SiH₃ torsion in (trifluoromethyl)silane: the A–E splitting

The SiH₃ group of (trifluoromethyl)silane (SMILES FC(F)(F)[SiH3]) turns about its Si–C bond. In cm⁻¹, on 2π-periodic functions,

H = −2.97 d²/dφ² + V, V = 648(1 − cos 3φ)/2 + 4(1 − cos 6φ)/2.

V was fitted to MP2/def2-TZVP energies along a relaxed scan, and F = 2.97 comes from the reduced moment of inertia; the rounded numbers define H.

H mixes the waves exp(imφ) only within a class of m modulo 3. Let E_A and E_E be the lowest levels for m ≡ 0 and m ≡ 1, and bound δ = E_E − E_A. All claims are about this model, not about experiment.

Bounds, including derived ones, are rounded outwards (lower ones down, upper ones up). Widths, ratios and the difference of two Ritz values come from the printed numbers.

With c = cos 3φ, V = 328 − 324c − 4c² ≥ 0. The positive function exp(bc) has local energy Hψ/ψ = V + 26.73(bc − b²(1 − c²)). At b = 2.36 that is 179.1246 − 260.9172c + 144.8754c², least at c = 0.900, so by Barta's inequality both levels are at least 61.64.

In plane waves the diagonal is 2.97m² + 326, and m is coupled to m ± 3 by −162 and to m ± 6 by −1. For E_E keep the 5 waves m = −5, −2, 1, 4, 7, whose diagonal entries are 400.25, 337.88, 328.97, 373.52, 471.53. The lowest eigenvector of this block is about (0.276, 0.554, 0.628, 0.436, 0.179), and gives E_E ≤ 72.8.

Since V ≥ 0 and E_E ≤ 72.8, on the omitted waves H − E_E is at least the diagonal matrix 2.97m² − 72.8, which is 117.28 at m = −8, 224.2 at m = 10, 286.57 at m = −11 and 429.13 at m = 13, and larger beyond. Eliminating them (a Schur complement) therefore takes at most Σₘ H_am H_mb/(2.97m² − 72.8) from the block, as a matrix in a and b. The corners lose 162²/117.28 + 1²/286.57 = 223.78 at m = −5 and 162²/224.2 + 1²/429.13 = 117.06 at m = 7; the off-diagonal entries beside them lose 1.38 and 0.723, and the diagonal loses 0.00853 at m = −2 and 0.00446 at m = 4. With 26.9 subtracted from its diagonal, the lowered block has the positive pivots 149.6, 132.5, 101.3, 83.66, 4.8. So E_E ≥ 26.9.

Keeping more waves of least |m| in each class gives (fewer than 3 do not bound δ, and are left out):

waves | E_A | E_E | δ | width/final δ | time
3 | ≤ 109.5 | ≤ 111.8 | no bound | – | 3 ms
5 | [46.8, 71.7] | [26.9, 72.8] | [−45, 26] | 2.0×10⁷ | 20 ms
7 | [64.1, 65.5] | [63.7, 65.7] | [−1.8, 1.6] | 960000 | 30 ms
9 | [64.764, 64.812] | [64.749, 64.831] | [−0.07, 0.07] | 40000 | 50 ms
11 | [64.7805, 64.7817] | [64.7802, 64.7824] | [−0.0015, 0.0019] | 960 | 70 ms
13 | [64.780842, 64.780859] | [64.780841, 64.780877] | [−1.8×10⁻⁵, 3.5×10⁻⁵] | 15 | 90 ms
15 | [64.78084594, 64.78084609] | [64.78084943, 64.78084981] | [3.34×10⁻⁶, 3.87×10⁻⁶] | 0.15 | 100 ms
17 | [64.78084596541, 64.78084596629] | [64.7808495007, 64.7808495034] | [3.5344×10⁻⁶, 3.5380×10⁻⁶] | 0.0010 | 100 ms
19 | [64.780845965528, 64.780845965532] | [64.780849501130, 64.780849501143] | [3.535598×10⁻⁶, 3.535615×10⁻⁶] | 4.8×10⁻⁶ | 200 ms

With 3 waves the omitted floor, 106.92 at |m| = 6, is not above the rounded upper bound 109.5, so E_A has no Schur bound. Barta's bound misses E_A by 3.1, or 880000 times δ, and the Schur bound overtakes it with 7 waves. The two levels' brackets separate with 15 waves. The difference of two Ritz values is no bound: with 13 waves it is 1.8×10⁻⁵. For (trifluoromethyl)silane the splitting is 105.99 to 106.00 kHz, 1.19×10⁻⁶ of the free rotor's value 2.97 cm⁻¹.

Changing one thing at a time:

change | waves | E_A | δ | lower end/3.535598×10⁻⁶
SiD₃ (F = 1.58) | 25 | [47.617, 47.618] | [1.992×10⁻⁹, 1.993×10⁻⁹] | 0.000563
SiT₃ (F = 1.12) | 29 | [40.221, 40.222] | [1.132×10⁻¹¹, 1.133×10⁻¹¹] | 3.20×10⁻⁶
cos 6φ term dropped | 19 | [64.088, 64.089] | [3.73174×10⁻⁶, 3.73175×10⁻⁶] | 1.06
coefficient 648 lowered to 550 | 17 | [59.645, 59.646] | [1.463×10⁻⁵, 1.464×10⁻⁵] | 4.14
coefficient 648 raised to 750 | 19 | [69.732, 69.733] | [8.911×10⁻⁷, 8.913×10⁻⁷] | 0.252

Without the term in cos 6φ H is Mathieu's operator with q = 648/26.73 ≈ 24.2424. The deep-well formula 160.38·√(2/π)·q^(3/4)·exp(−4√q) gives 3.911×10⁻⁶, which is 1.05 times the certified 3.73174×10⁻⁶.

Gaps and ratios use the printed bounds unless stated. Intermediate decimals and uncertified values are each rounded from full precision. The final splitting is the row with 19 waves.